Is there a gap in a qubit chain with the moves 001 ↔ 010 and 011 ↔ 110?

Each site of an infinite chain has the states |0⟩, |1⟩, and H = Σhᵢ, where hᵢ acts on 3 consecutive sites as P₁ + P₂ + (1/2)P₃, with orthogonal projectors on
P₁: 3|001⟩ − 2|010⟩
P₂: |011⟩ − 2|110⟩
P₃: the span of |100⟩, |111⟩
Bound Δ, the infimum of the positive spectrum over all finite defects and domain walls between zero-energy states.

All bounds are rounded outwards (lower ones down, upper ones up). The percentage width comes from the printed bounds, as does the percentage after “at least”, which is rounded down.

The moves conserve the count N(1). Up to period 3, the repeating pattern on which no term acts is 0.

Upper bounds. H maps a finite defect in such patterns only to other shapes and positions of it, and any positive level among these is at least Δ (z is the Bloch phase per step, tried at ±1). A search of hundreds of defects for low levels gave this example:
- …000 1 000… only hops, in steps of 1. On it 26H = 39 − 12z − 12z⁻¹. At z = 1 this is 15/26.

On 4 sites, h₁+h₂ splits the strings on which it acts into connected classes:
0001 0010 0100: [[18,−12,0], [−12,26,−12], [0,−12,21]]/26, characteristic polynomial 338x³ − 845x² + 552x − 81, eigenvalues 0.207, 0.752, 1.54
0011 0101 0110 1100: [[116,−60,−52,0], [−60,40,0,0], [−52,0,130,−52], [0,0,−52,169]]/130, characteristic polynomial 650x⁴ − 2275x³ + 2471x² − 814x + 4, eigenvalues 0.00499, 0.608, 1.21, 1.68
0111 1101: [[7,−4], [−4,8]]/10, characteristic polynomial 10x² − 15x + 4, eigenvalues (15 − √65)/20, (15 + √65)/20
1000: 1/2
1001 1010: [[31,−12], [−12,8]]/26, characteristic polynomial 26x² − 39x + 4, eigenvalues (39 − √1105)/52, (39 + √1105)/52
1011 1110: [[2,−4], [−4,13]]/10, characteristic polynomial 10x² − 15x + 1, eigenvalues (15 − √185)/20, (15 + √185)/20
1111: 1

On 5 sites, h₁+h₂+h₃ has these classes:
00001 00010 00100 01000: [[18,−12,0,0], [−12,26,−12,0], [0,−12,39,−12], [0,0,−12,21]]/26, characteristic polynomial 676x⁴ − 2704x³ + 3495x² − 1674x + 243, eigenvalues 0.259, 0.598, 1.19, 1.96
00011 00101 00110 01001 01010 01100 11000: [[116,−60,−52,0,0,0,0], [−60,130,0,−60,0,0,0], [−52,0,220,0,−60,−52,0], [0,−60,0,195,−60,0,0], [0,0,−60,−60,80,0,0], [0,0,−52,0,0,195,−52], [0,0,0,0,0,−52,169]]/130, eigenvalues 0.129, 0.528, 0.883, 1.10, …
00111 01011 01101 01110 11001 11010: [[181,−60,−52,0,0,0], [−60,66,0,−52,0,0], [−52,0,130,0,−52,0], [0,−52,0,195,0,−52], [0,0,−52,0,259,−60], [0,0,0,−52,−60,144]]/130, eigenvalues 0.153, 0.701, 0.808, 1.69, …
01111 11011 11110: [[6,−2,0], [−2,5,−2], [0,−2,9]]/5, eigenvalues 3/5, 7/5, 2
10000: 1/2
10001 10010 10100: [[31,−12,0], [−12,39,−12], [0,−12,21]]/26, eigenvalues 1/2, 27/26, 51/26
10011 10101 10110 11100: [[181,−60,−52,0], [−60,40,0,0], [−52,0,130,−52], [0,0,−52,234]]/130, characteristic polynomial 650x⁴ − 2925x³ + 4196x² − 1985x + 172, eigenvalues 0.111, 0.718, 1.65, 2.03
10111 11101: [[7,−4], [−4,13]]/10, eigenvalues 1/2, 3/2
11111: 3/2

A short certificate, checked exactly, is M = 0.4{h₁,h₂} + 0.35{h₂,h₃} + 0.25{h₃,h₄} + 0.58{h₁,h₃} + 0.42{h₂,h₄} + {h₁,h₄} + ΣᵢΣ_P aᵢ(P) g(P) Pᵢ ≥ 0, where h = Σg(P) P:
projector | g | a₁, a₂, a₃, a₄ | g − Σa
P₁ | 1 | 0.1, 0.3, 0.3, 0.09 | 0.21
P₂ | 1 | 0.05, 0.1, 0.6, 0.04 | 0.21
P₃ | 1/2 | 0.01, 0.23, 0.08, −0.03 | 0.21
The anticommutators have total weight 1 at each distance up to 3, as in H², and farther terms commute and have products ≥ 0. So the translates of M add up to at most H² − 0.21H, and Δ ≥ 0.21.

Lower bounds. Let εₘ be the least nonzero level of m consecutive terms with open ends. Terms more than 2 apart commute, so their products are ≥ 0, and ‖h‖ ≤ 1. Squaring the block and adding its translates, as Knabe did, then gives Δ ≥ (mεₘ − 2²)/(m − 2), which no length below makes positive. More flexibly, a semidefinite program makes Σᵢⱼhᵢhⱼ/(m − |i − j|) − γΣhᵢ/m + Y⊗1 − 1⊗Y ≥ 0 on the block, where Y acts on the excited states of m − 1 terms, within each class of strings that they connect. Over all translates Y cancels and only distant products are missing, so H² ≥ γH and Δ ≥ γ.
m | largest matrix | εₘ ≥ | in the class of | unknowns in Y | γ | seconds
3 | 7 | 0.1105 | 10011 | 27 | 0.156 | 0.1
4 | 13 | 0.1844 | 000111 | 86 | 0.502 | 0.09
5 | 24 | 0.2706 | 1000111 | 290 | 0.576923 | 0.2
6 | 46 | 0.2767 | 00000001 | – | not run | 0.03
7 | 86 | 0.2768 | 000000001 | – | not run | 0.04
8 | 166 | 0.2768 | 0000000001 | – | not run | 0.1
9 | 314 | 0.2768 | 00000000001 | – | not run | 0.3

What mattered at m = 5. Each version of that inequality is limited by a worst block state (uncertified), whose products at distance 0, 1, … add up to about the best γ, in units of its energy. With Y = 0 it has 1, 14, 54, 28, 3% of its energy on successive terms, whereas Y forces equal shares.
version | % of its energy in the leading parts of h | products by distance | γ
Y = 0 | P₁: 87, P₃: 10, P₂: 3 | 0.951, −0.808, −0.012, 0.028, 0.006 | 0.164
no products beyond distance 2 | P₃: 38, P₂: 32, P₁: 30 | 0.811, −0.308, −0.293 | 0.209
full | P₃: 87, P₁: 13 | 0.567, −0.390, 0.400, ≈0, ≈0 | 0.576923

So 0.576923 ≤ Δ ≤ 15/26, a width of under 0.001% of the upper bound. The level ε₉ ≤ 0.2769, with ≈0, ≈0, ≈0, <1, <1, 2, 11, 52, 35% of its energy on successive terms, lies at least 52% below Δ: the ends put it inside the bulk gap.